A donor in a parabolic well and a perpendicular magnetic field

The confinement has ω_z = 1, and B = 0.2 lies along z. In effective atomic units and without spin, H = ½(p + A)² + ½z² − 1/r, with A = (−0.1y, 0.1x, 0). Enclose E, the lowest level with L_z = m = −1 and even parity under z → −z, in the 3D continuum.

Bounds, including intermediate ones, are rounded outwards (lower ones down, upper ones up). Gaps and percentages come from the printed numbers.

In this sector H = H₀ − 1/r with H₀ = ½p² + 0.005ρ² + ½z² − 0.1, where ρ² = x² + y². Its transverse frequency is 0.1. Its spectrum in the sector starts at E₀ = 2·0.1 + 0.5·1 − 0.1 = 0.6.

Dropping the harmonic terms leaves the Coulomb level n = 2, so E ≥ −1/8 − 0.1. By the diamagnetic inequality, 0.415(p + A)² − 1/r ≥ −0.5/0.83. The rest of H is at least 0.2231, so E ≥ −0.3794. The tangent 0.005ρ² ≥ 0.0526 − 0.13875/ρ² turns |m| = 1 into 0.85 and n into 1.85, so dropping the well in z, E ≥ −0.1935. Giving 0.25p² to the attraction puts its level n = 2 at −0.125/0.5. Then H₀ − 0.25p² starts at 0.7·√0.5 − 0.1 ≥ 0.3949. Together, E ≥ 0.1449. From above, the trial function r e^(−λr) with nℓ = 2p has ⟨H⟩ = 0.5λ² − 0.5λ − 0.1 + 0.78/λ², and λ = 1.3 gives E ≤ 0.5566.

To prove E ≥ ε, show that H − ε has no negative eigenvalue. For a share t of the kinetic energy, write H − ε = [t(p² + λ²)/2 − 1/r] + W. The bracket is diagonal in the Sturmians, which are Coulomb functions with the common exponent λ and ⟨1/r⟩ = 1. Its entries are tλn − 1, with n = radial nodes + ℓ + 1, so only the first few are negative. If W ≥ 0, then W ≥ WP(PWP)⁻¹PW for any projector P (Aronszajn), and with P on a few Sturmians that leaves a finite matrix. For one function φ, with w = ⟨s, Wφ⟩ on each Sturmian s, the determinant changes sign, so that one negative eigenvalue is lifted, if ⟨φ, Wφ⟩ + Σw²/(tλn − 1) < 0. Sturmians left out of a table have w = 0.

Take t = 0.27, λ = 1.5 and ε = 0.194. Then H₀ − 0.135p² starts at 0.7·√0.73 − 0.1 ≥ 0.49808. That is at least ε + tλ²/2 = 0.49775, so W ≥ 0. For the single Sturmian φ with nℓ = 2p,
  Wφ = [2.19/r − 1.419 + 0.005ρ² + ½z²]φ.
The table has each operator's element between s and φ at λ = 1. By scaling, w is their sum with the weights −1.419/1.5 = −0.946, 0.005/1.5³ ≈ 0.0014815 and 0.5/1.5³ ≈ 0.14815, plus 2.19 for s = φ.
s (nℓ) | overlap | ρ² | z² | w | tλn − 1 | w²/(tλn − 1)
2p | 2 | 12 | 3 | 0.7602 | −0.19 | −3.042
3p | −1 | −18 | −9/2 | 0.2527 | 0.215 | 0.2970
4p | 0 | 18√10/5 | 9√10/10 | 0.4385 | 0.62 | 0.3101
4f | 0 | −8√15/5 | 8√15/5 | 0.9089 | 0.62 | 1.332
5p | 0 | −6√5/5 | −3√5/10 | −0.1034 | 1.025 | 0.01043
5f | 0 | 2√30/5 | −2√30/5 | −0.3213 | 1.025 | 0.1007
The last column and ⟨φ, Wφ⟩ = 0.7602 add up to −0.23 < 0. That lifts the bracket's only negative entry, so E ≥ 0.194.

Now P takes all Sturmians with n ≤ N. The upper bound is Rayleigh–Ritz's in the same shells, with its own λ, and both are checked in interval arithmetic.
N | functions | λ | t | lower | upper | gap/binding | seconds, given λ
2 | 1 | 1.5 | 0.27 | 0.194 | 0.56 | 1.1 | 0.03
3 | 2 | 1.2 | 0.342 | 0.219 | 0.51 | 0.86 | 0.02
4 | 4 | 1.7 | 0.2 | 0.232 | 0.334 | 0.30 | 0.02
6 | 9 | 2 | 0.148 | 0.2501 | 0.282 | 0.094 | 0.02
8 | 16 | 1.5 | 0.229 | 0.2560 | 0.2666 | 0.031 | 0.03
11 | 30 | 2 | 0.144 | 0.25929 | 0.2618 | 0.0074 | 0.04
15 | 56 | 2.5 | 0.09763 | 0.259848 | 0.26007 | 6.5e-4 | 0.06
21 | 110 | 2.5 | 0.09761 | 0.2599159 | 0.2599210 | 1.5e-5 | 0.2
29 | 210 | 2.5 | 0.09761 | 0.25991810 | 0.25991827 | 5.0e-7 | 0.4
The binding energy obeys 0.34008173 ≤ E₀ − E ≤ 0.34008190, and relative gaps use its lower end. The earlier lower bounds fall short of the best upper one by 143% (free atom), 188% (diamagnetic inequality), 133% (tangent), 34% (shared kinetic energy) and 19% (one-function projection). For a host like InAs (mass 0.023, permittivity 15) the energy unit is 2.78 meV, so this level lies about 0.945 meV below E₀ at 0.111 T.

Keeping only the lowest angular momenta, at N = 21 and the same λ, with t searched afresh:
max ℓ | its weight in ψ at N = 29 (uncertified) | lower | upper
1 | 0.8121 | 0.181 | 0.50
3 | 0.1482 | 0.236 | 0.324
5 | 0.0311 | 0.2526 | 0.280
7 | 0.0068 | 0.2574 | 0.2660
9 | 0.0015 | 0.25924 | 0.2617

The best Ritz function's moments (uncertified), with the first trial's in brackets, are ⟨1/r⟩ ≈ 0.423 (0.650), ⟨ρ²⟩ ≈ 9.15 (3.55) and ⟨z²⟩ ≈ 0.480 (0.888).

Other levels, bounded the same way:
sector | level | lower | upper | level − E ≥ | ≤
m = 0, even in z | 1 | −0.23872 | −0.23869 | −0.49864 | −0.49860
m = 0, odd in z | 1 | 1.08205 | 1.08206 | 0.82213 | 0.82215
m = −1, odd in z | 1 | 1.29858 | 1.29859 | 1.03866 | 1.03868

The sector's lowest level of H + gρ² is concave in g, and its slope is the mean ⟨ρ²⟩. So the chords between lower bounds at ±g and E ≤ 0.25991827 enclose that mean.
g | lower at g | lower at −g | mean ≥ | ≤
0.002 | 0.27741160 | 0.24059791 | 8.74 | 9.67
0.0001 | 0.26083040 | 0.25900109 | 9.121 | 9.172
0.00002 | 0.26010081 | 0.25973487 | 9.127 | 9.170
The magnetic moment is −dE/dB = 0.5 − 0.05⟨ρ²⟩, so it lies between 0.0415 and 0.0437.